Ground-state bootstrap of a circuit of four Josephson junctions on three islands

Superconducting islands 1, 2 and 3 and the ground, 0, are joined by the junctions 1–0 (area 0.5), 1–2 (flux phase π), 2–0 (area 0.5) and 2–3. A junction of the default area, 1, has capacitance C and Josephson energy 6, in units of e²/2C. A further capacitance 0.5C joins 3–0. H = 4nᵀc⁻¹n + V, where c is the capacitance matrix in units of C, nⱼ = −i ∂/∂φⱼ counts Cooper pairs, with no cut-off, and
  V = −3 cos φ₁ − 3 cos φ₂ + 6 cos(φ₁ − φ₂) − 6 cos(φ₂ − φ₃).
Bound the ground energy E₀ on both sides.

Bounds, including derived ones, are rounded outwards (lower ones down, upper ones up). Gaps and growth factors come from the printed numbers.

Here c = [1.5, −1, 0; −1, 2.5, −1; 0, −1, 1.5], so the charging energy is (88n₁² + 96n₁n₂ + 64n₁n₃ + 72n₂² + 96n₂n₃ + 88n₃²)/21. The ground state is invariant under (φ₁, φ₂, φ₃) → (−φ₁, −φ₂, −φ₃). For an angle θ, write i[H, θ] = 2κm with [θ, m] = i, and V′ = i[m, V]. The stationarity of m sin tθ is the recursion 2κt⟨m cos tθ m⟩ = ⟨V′ sin tθ⟩ − ½κt³⟨cos tθ⟩. For instance, at t = 1:
  θ = φ₁: κ = 88/21, m = (11n₁ + 6n₂ + 4n₃)/11, V′ = (33 sin φ₁ + 18 sin φ₂ − 30 sin(φ₁ − φ₂) + 12 sin(φ₂ − φ₃))/11
    ⟨m cos θ m⟩ = (693 − 968⟨cos φ₁⟩ − 630⟨cos φ₂⟩ − 693⟨cos 2φ₁⟩ − 378⟨cos(φ₁ + φ₂)⟩ + 378⟨cos(φ₁ − φ₂)⟩ + 630⟨cos(2φ₁ − φ₂)⟩ − 252⟨cos(φ₁ + φ₂ − φ₃)⟩ + 252⟨cos(φ₁ − φ₂ + φ₃)⟩)/3872
  θ = φ₁ − φ₂: κ = 64/21, m = 0.625n₁ − 0.375n₂ − 0.25n₃, V′ = 1.875 sin φ₁ − 1.125 sin φ₂ − 6 sin(φ₁ − φ₂) − 0.75 sin(φ₂ − φ₃)
    ⟨m cos θ m⟩ = (−1008 + 189⟨cos φ₁⟩ + 315⟨cos φ₂⟩ + 126⟨cos(φ₁ − φ₃)⟩ − 512⟨cos(φ₁ − φ₂)⟩ − 315⟨cos(2φ₁ − φ₂)⟩ − 189⟨cos(φ₁ − 2φ₂)⟩ + 1008⟨cos(2φ₁ − 2φ₂)⟩ − 126⟨cos(φ₁ − 2φ₂ + φ₃)⟩)/2048

For a real periodic F, H is the local energy ε = (H exp F)/exp F plus a positive form in the operators ∂ⱼ − ∂ⱼF. Take
  F = 0.3 cos φ₁ + 0.4 cos φ₂ − 0.8 cos(φ₁ − φ₂) + 0.8 cos(φ₂ − φ₃)
  ∂₁F = −0.3 sin φ₁ + 0.8 sin(φ₁ − φ₂)
  ∂₂F = −0.4 sin φ₂ − 0.8 sin(φ₁ − φ₂) − 0.8 sin(φ₂ − φ₃)
  ∂₃F = 0.8 sin(φ₂ − φ₃)
  ε = (−1267 − 723 cos φ₁ − 615 cos φ₂ − 192 cos φ₃ + 99 cos 2φ₁ + 144 cos(φ₁ + φ₂) + 128 cos(φ₁ − φ₃) + 1726 cos(φ₁ − φ₂) + 144 cos 2φ₂ − 1870 cos(φ₂ − φ₃) − 240 cos(2φ₁ − φ₂) + 96 cos(φ₁ + φ₂ − φ₃) − 96 cos(φ₁ − φ₂ + φ₃) − 192 cos(φ₁ − 2φ₂) + 192 cos(2φ₂ − φ₃) + 512 cos(2φ₁ − 2φ₂) − 128 cos(φ₁ − 2φ₂ + φ₃) + 512 cos(2φ₂ − 2φ₃))/525
A sum of squares proves ε ≥ −7.8, so E₀ ≥ −7.8. With more harmonics,
  F = 0.29 cos φ₁ + 0.36 cos φ₂ − 0.96 cos(φ₁ − φ₂) + 1.02 cos(φ₂ − φ₃) − 0.04 cos(2φ₁ − 2φ₂) − 0.05 cos(2φ₂ − 2φ₃)
  ε = (−179187 − 72964 cos φ₁ − 64860 cos φ₂ − 22032 cos φ₃ + 9251 cos 2φ₁ + 12528 cos(φ₁ + φ₂) + 19584 cos(φ₁ − φ₃) + 136584 cos(φ₁ − φ₂) + 11664 cos 2φ₂ − 135480 cos(φ₂ − φ₃) − 26112 cos(2φ₁ − φ₂) + 11832 cos(φ₁ + φ₂ − φ₃) − 11832 cos(φ₁ − φ₂ + φ₃) − 18416 cos(φ₁ − 2φ₂) + 22032 cos(2φ₂ − φ₃) + 2160 cos(φ₂ − 2φ₃) − 160 cos(2φ₁ − 2φ₃) + 1632 cos(2φ₁ − φ₂ − φ₃) + 48128 cos(2φ₁ − 2φ₂) − 1920 cos(φ₁ + φ₂ − 2φ₃) − 19584 cos(φ₁ − 2φ₂ + φ₃) + 51232 cos(2φ₂ − 2φ₃) − 2320 cos(3φ₁ − 2φ₂) − 1728 cos(2φ₁ − 3φ₂) − 1160 cos(φ₁ + 2φ₂ − 2φ₃) + 1160 cos(φ₁ − 2φ₂ + 2φ₃) − 2160 cos(3φ₂ − 2φ₃) + 12288 cos(3φ₁ − 3φ₂) − 1632 cos(2φ₁ − 3φ₂ + φ₃) + 1920 cos(φ₁ − 3φ₂ + 2φ₃) − 16320 cos(3φ₂ − 3φ₃) + 512 cos(4φ₁ − 4φ₂) + 160 cos(2φ₁ − 4φ₂ + 2φ₃) + 800 cos(4φ₂ − 4φ₃))/52500
Now ε ≥ −7.45, so E₀ ≥ −7.45.

At level L, an operator O combines products of up to L of V's exponentials, and of up to L − 1 with one nⱼ. Every state has ⟨O†O⟩ ≥ 0, and the ground state is stationary and has ⟨O†[H, O]⟩ ≥ 0 too. The least and greatest ⟨H⟩ that they allow bound E₀, by exactly checked semidefinite duals. The gap is from the lower bound to the best trial energy, relative to the zero-point energy, E₀ − min V ≈ 6.05.

L | operators | lower, from ⟨O†O⟩ alone | lower | upper | gap | seconds
1 | 12 | −7.61 | −7.29 | none | 0.097 | 0.1
2 | 62 | −6.773 | −6.715 | −4.43 | 0.0023 | 6

Trial states give E₀ ≤ −2.91 (a product state) and E₀ ≤ −6.701 (all |nⱼ| ≤ 9). The bootstrap's upper bound can't pass about −6.12, the ground energy with n shifted by (0.5, 0.5, 0.5), whose commutators are the same. With constraints left out at level 2:

restriction | lower | distance from the best trial energy grows by
only multiples of one term's angle | −6.725 | ×1.7
⟨O†[H, O]⟩ ≥ 0 only at level 1, stationarity kept | −6.771 | ×5.0
no product of two exponentials | −6.81 | ×7.8
no new operator uses φ₁ − φ₂ | −6.801 | ×7.1
no new operator uses φ₂ | −6.735 | ×2.4

The constraints bound other means too. The last two columns are uncertified.

mean of | certified at level 2, with ⟨H⟩ ≤ the trial energy | an optimum of ⟨O†O⟩ ≥ 0 at level 1 | product state
cos φ₁ | [0.029, 0.088] | 0.13 | −0.043
cos(φ₁ − φ₂) | [−0.707, −0.673] | −0.67 | −0.32
cos φ₂ | [0.124, 0.192] | 0.24 | 0.54
cos(φ₂ − φ₃) | [0.736, 0.753] | 0.75 | 0.49
n₁² | [0.363, 0.409] | 0.30 | 0.18
n₁n₂ | [−0.378, −0.333] | −0.26 | 0 within 10⁻⁴
n₃² | [0.406, 0.441] | 0.33 | 0.26

O = 0.6 sin φ₁ − sin φ₂ + 0.6 sin(φ₁ − φ₂) has zero mean, ⟨O[H, O]⟩ ≤ 4.01 and ⟨O²⟩ ≥ 1.488, so E₁ − E₀ ≤ 2.695 (diagonalization gives 2.222). With a flux phase of 0 on junction 1–2 instead, level 2 and a trial state put E₀ in [−9.380, −9.357], lower by at least 2.64. The harmonic approximation min V + ½Σω, with min V ≈ −12.75 and ω ≈ 2.77, 5.66, 6.35, gives −5.36, which is provably too high.